Three-photon Rabi model with a Stark term and a Kerr term: which of two sectors lies lower

A doublet (σz = ±1, σ₊ = σ₋† = |↑⟩⟨↓|) couples to an untruncated oscillator a. In units of a's quantum,
H = a†a + 0.1σz + 0.5σz a†a + 0.25a†²a² + 0.15(a³ + a†³)(σ₊ + σ₋).
E₁ is the lowest energy among the states that H connects to |0,↓⟩ (no quanta), and E₂ the same for |0,↑⟩. Enclose E₂ − E₁.

Bounds are rounded outwards (lower ones down, upper ones up), and pivots are rounded down. Gaps come from the printed numbers.

First sector. a³σ₊ annihilates |0,↓⟩, and a†³σ₊ and a†³σ₋ alternately generate |0,↓⟩, |3,↑⟩, |6,↓⟩, |9,↑⟩, |12,↓⟩, …. In this chain d(n) = ⟨n|H|n⟩ and β(n) = ⟨n−1|H|n⟩², counting sites from 0.
|6j,↓⟩: d(2j) = 6j − 0.1 − 0.5(6j) + 0.25(6j)(6j−1) = 9j² + 1.5j − 0.1, β(2j) = 0.0225(6j)(6j−1)(6j−2).
|6j+3,↑⟩: d(2j+1) = (6j+3) + 0.1 + 0.5(6j+3) + 0.25(6j+3)(6j+2) = 9j² + 16.5j + 6.1, β(2j+1) = 0.0225(6j+3)(6j+2)(6j+1).
Thus d = −0.1, 6.1, 10.4, 31.6, 38.9, 75.1, 85.4, 136.6, … and β = 0, 0.135, 2.7, 11.34, 29.7, 61.425, 110.16, 179.55, ….

Second sector. a³σ₋ annihilates |0,↑⟩, and a†³σ₋ and a†³σ₊ alternately generate |0,↑⟩, |3,↓⟩, |6,↑⟩, |9,↓⟩, |12,↑⟩, ….
|6j,↑⟩: d(2j) = 6j + 0.1 + 0.5(6j) + 0.25(6j)(6j−1) = 9j² + 7.5j + 0.1, β(2j) = 0.0225(6j)(6j−1)(6j−2).
|6j+3,↓⟩: d(2j+1) = (6j+3) − 0.1 − 0.5(6j+3) + 0.25(6j+3)(6j+2) = 9j² + 10.5j + 2.9, β(2j+1) = 0.0225(6j+3)(6j+2)(6j+1).
Thus d = 0.1, 2.9, 16.6, 22.4, 51.1, 59.9, 103.6, 115.4, … and β = 0, 0.135, 2.7, 11.34, 29.7, 61.425, 110.16, 179.55, ….

In the first sector, ψ = (20, −1) has Σψ² = 401 and Σdψ² = −40 + 6.1 = −33.9, and the links subtract 2(20√0.135) ≥ 14.69, so ⟨H⟩ ≤ (−33.9 − 14.69)/401 ≤ −0.121. For any weight q > 0, a link can lower the energy by at most qψ(n)² + (β/q)ψ(n−1)², by a completed square. So H ≥ diag R, with R(n) = d(n) − q(n) − β(n+1)/q(n+1) and q(0) = 0. In the second sector, q(2j) = 0.25(6j)(6j−1) and q(2j+1) = 0.25(6j+3)(6j+2) give
R(2j) = 9j² + 7.5j + 0.1 − 0.25(6j)(6j−1) − 0.09(6j+1) = 8.46j + 0.01,
R(2j+1) = 9j² + 10.5j + 2.9 − 0.25(6j+3)(6j+2) − 0.09(6j+4) = 2.46j + 1.04.
Beyond site 3, R(n) ≥ R(5) = 5.96 ≥ x = 0.048, so there the pivots of H − x, eliminated inwards by p(n) = d(n) − x − β(n+1)/p(n+1), are at least q(n). From q(4) = 33, rounding down:
p(3): 22.352 − 29.7/33 → 21.452
p(2): 16.552 − 11.34/21.452 → 16.023
p(1): 2.852 − 2.7/16.023 → 2.683
p(0): 0.052 − 0.135/2.683 → 0.001
All are positive, so E₂ ≥ 0.048 > −0.121 ≥ E₁.

Conversely, for E₂, ψ = (50, −7, 1) has Σψ² = 2550 and Σdψ² = 250 + 142.1 + 16.6 = 408.7, and the links subtract 2(350√0.135 + 7√2.7) ≥ 280.2, so ⟨H⟩ ≤ (408.7 − 280.2)/2550 ≤ 0.051. For E₁, q(2j) = 0.25(6j)(6j−1) and q(2j+1) = 0.25(6j+3)(6j+2) give
R(2j) = 9j² + 1.5j − 0.1 − 0.25(6j)(6j−1) − 0.09(6j+1) = 2.46j − 0.19,
R(2j+1) = 9j² + 16.5j + 6.1 − 0.25(6j+3)(6j+2) − 0.09(6j+4) = 8.46j + 4.24.
Beyond site 3, R(n) ≥ R(4) = 4.73 ≥ x = −0.124, and from q(4) = 33:
p(3): 31.724 − 29.7/33 → 30.824
p(2): 10.524 − 11.34/30.824 → 10.156
p(1): 6.224 − 2.7/10.156 → 5.958
p(0): 0.024 − 0.135/5.958 → 0.001
Hence 0.169 ≤ E₂ − E₁ ≤ 0.051 + 0.124 = 0.175.

With more digits, and the two gaps' sum relative to the splitting of about 0.172:
last site kept | E₁ | E₂ | both gaps/splitting | decided | time
1 | [−0.1231, −0.1216] | [0.0458, 0.0526] | 0.048 | yes | 10 ms
2 | [−0.122690, −0.122628] | [0.04964, 0.04976] | 0.0011 | yes | 10 ms
3 | [−0.1226633, −0.1226622] | [0.0496610, 0.0496652] | 3.1e-5 | yes | 10 ms
So 0.1723232 ≤ E₂ − E₁ ≤ 0.1723285 from the last row, against 0.2 without the coupling. The last row's upper states have ⟨a†a⟩ ≈ 0.0120 and ⟨σz⟩ ≈ −0.992, against ⟨a†a⟩ ≈ 0.0565 and ⟨σz⟩ ≈ 0.963 (uncertified).

With the couplings scaled by λ:
λ | E₂ − E₁
0.25 | [0.198, 0.199]
0.5 | [0.193, 0.194]
0.75 | [0.184, 0.185]
1 | [0.172, 0.173]
1.25 | [0.155, 0.156]
1.5 | [0.133, 0.134]
2 | [0.0698, 0.0699]